Lower bounds from spin-reflection positivity for a 16-site piece of the square lattice in the attractive Hubbard model

The sites, with one orbital each, lie on a square grid:

 1   2   3   4   5   6   7
 8   9  10  11  12  13  14
15  16

The 22 nearest-neighbour bonds are 1–2–…–7, 8–9–…–14, 15–16, 1–8, 2–9, 3–10, 4–11, 5–12, 6–13, 7–14, 8–15 and 9–16. The Hamiltonian is H = −Σ tᵢⱼhᵢⱼ + U Σ nᵢ↑nᵢ↓, where hᵢⱼ = Σσ (c†ᵢσ cⱼσ + h.c.) hops along a bond. The hopping tᵢⱼ is −0.2 on the diagonals 1–9, 2–8, 2–10, 3–9, 3–11, 4–10, 4–12, 5–11, 5–13, 6–12, 6–14, 7–13, 8–16, 9–15 and 10–16, and 1 on the other bonds, with U = −3.

E(N) is the lowest energy of this finite lattice model with N electrons. We certify E(4) and its even neighbours.

Bounds are rounded outwards (lower ones down, upper ones up), unless marked ≈. Differences and percentages come from the printed numbers, and errors marked < are rounded up.

Every multiplet of 4 electrons has a state with two of each spin. Its amplitudes form a 120×120 matrix W, indexed by the up and down occupations a and b. H acts as L(W) = TW + WT + D∘W, where T is the one-body operator for two spinless fermions, ∘ multiplies entries and D(a, b) = −3a·b. So D is minus a Gram matrix.

Replacing a Hermitian W by |W| can't raise that term and changes no other, so some lowest state has W₀ ⪰ 0 (Lieb). If W ≻ 0 and L(W) ⪰ eW, then E(4) tr(W₀W) = tr(W₀L(W)) ≥ e tr(W₀W). This matrix form of Barta's bound needs only 120×120 factorizations for 14,400 amplitudes. The one-electron levels are −2.511, −2.232, −1.775, −1.305, −1.155, −0.910, −0.608, −0.494, −0.085, 0.206, 0.399, 0.930, 1.260, 2.093, 2.869 and 3.318. W = 1 has L(W) = 2T − 6, so the lowest two give e ≈ 2×(−4.743) − 6 = −15.486. The best determinant found gives −10.48884 and a converged Lanczos vector −11.23104. Errors below are measured from the latter, as shares of the correlation energy between the two, 0.74220.

The matrix exp(−βT) is a number-projected BCS state, and multiplying its entries by exp(−gD), a Gutzwiller factor, keeps it positive. With tr W² = 1 and δ = 10⁻⁷ added to the diagonal, the largest e and the Rayleigh quotient bracket E(4) (a dash is below −100):

β | g = 0 | g = 0.05 | g = 0.1 | g = 0.2 | g = 0.3
0.3 | [−12.9, −9.7] | [−13.1, −9.4] | [−13.3, −9.1] | [−13.7, −8.5] | [−14.1, −8.0]
0.5 | [−27, −10.42] | [−12.3, −10.31] | [−12.5, −10.1] | [−13.0, −9.5] | [−13.4, −8.8]
0.7 | [−83, −10.64] | [−18.4, −10.68] | [−11.97, −10.59] | [−12.4, −10.1] | [−12.9, −9.4]
1.5 | [–, −10.65] | [−33, −10.88] | [−17.2, −11.01] | [−11.89, −10.97] | [−11.93, −10.53]
3 | [–, −10.47] | [−42, −10.70] | [−24, −10.88] | [−16.3, −11.03] | [−14.1, −10.82]
10 | [–, −10.36] | [−89, −10.57] | [−75, −10.74] | [−65, −10.92] | [−61, −10.79]

The best lower bound here, at β = 1.5 and g = 0.2, errs by 89%, and the best upper bound, at β = 3 and g = 0.2, by 27%. The latter state's own lower bound is worse than that of W = 1. Lanczos vectors grown from W = 1 needn't be positive, so δ is tuned for their lower bounds.

steps | least eigenvalue of W | δ | E(4) ≥ | error | E(4) ≤ | error
4 | −0.03 | 0.1 | −12.72 | 201% | −10.472 | 102%
8 | −0.004 | 0.1 | −12.24 | 136% | −11.131 | 13%
12 | −0.004 | 0.03 | −12.80 | 211% | −11.220 | 1.5%
16 | −2×10⁻⁵ | 0.003 | −11.60 | 50% | −11.23022 | 0.11%
24 | 6×10⁻⁵ | 3×10⁻⁴ | −11.38 | 20% | −11.23103 | 0.0013%
32 | 5×10⁻⁵ | 3×10⁻⁵ | −11.242 | 1.5% | −11.23104 | <0.002%

After 88 Lanczos steps, W's eigenvalues begin 0.835, 0.257, 0.211, 0.200 and 0.175. With δ = 10⁻⁷ it proves −11.23107 ≤ E(4) ≤ −11.23104, in 0.1 s. Other sectors go the same way.

N | size of W | free electrons | E(N) ≥ | E(N) ≤ | E(N) − E(N − 2)
2 | 16 | −5.022 | −5.7334 | −5.7333 | –
4 | 120 | −9.486 | −11.2311 | −11.2310 | [−5.4978, −5.4976]
6 | 560 | −13.036 | −16.2197 | −16.2196 | [−4.9887, −4.9885]

So at N = 4 the next pair costs 0.5089 to 0.5093 more than the last, against 0.914 for free electrons.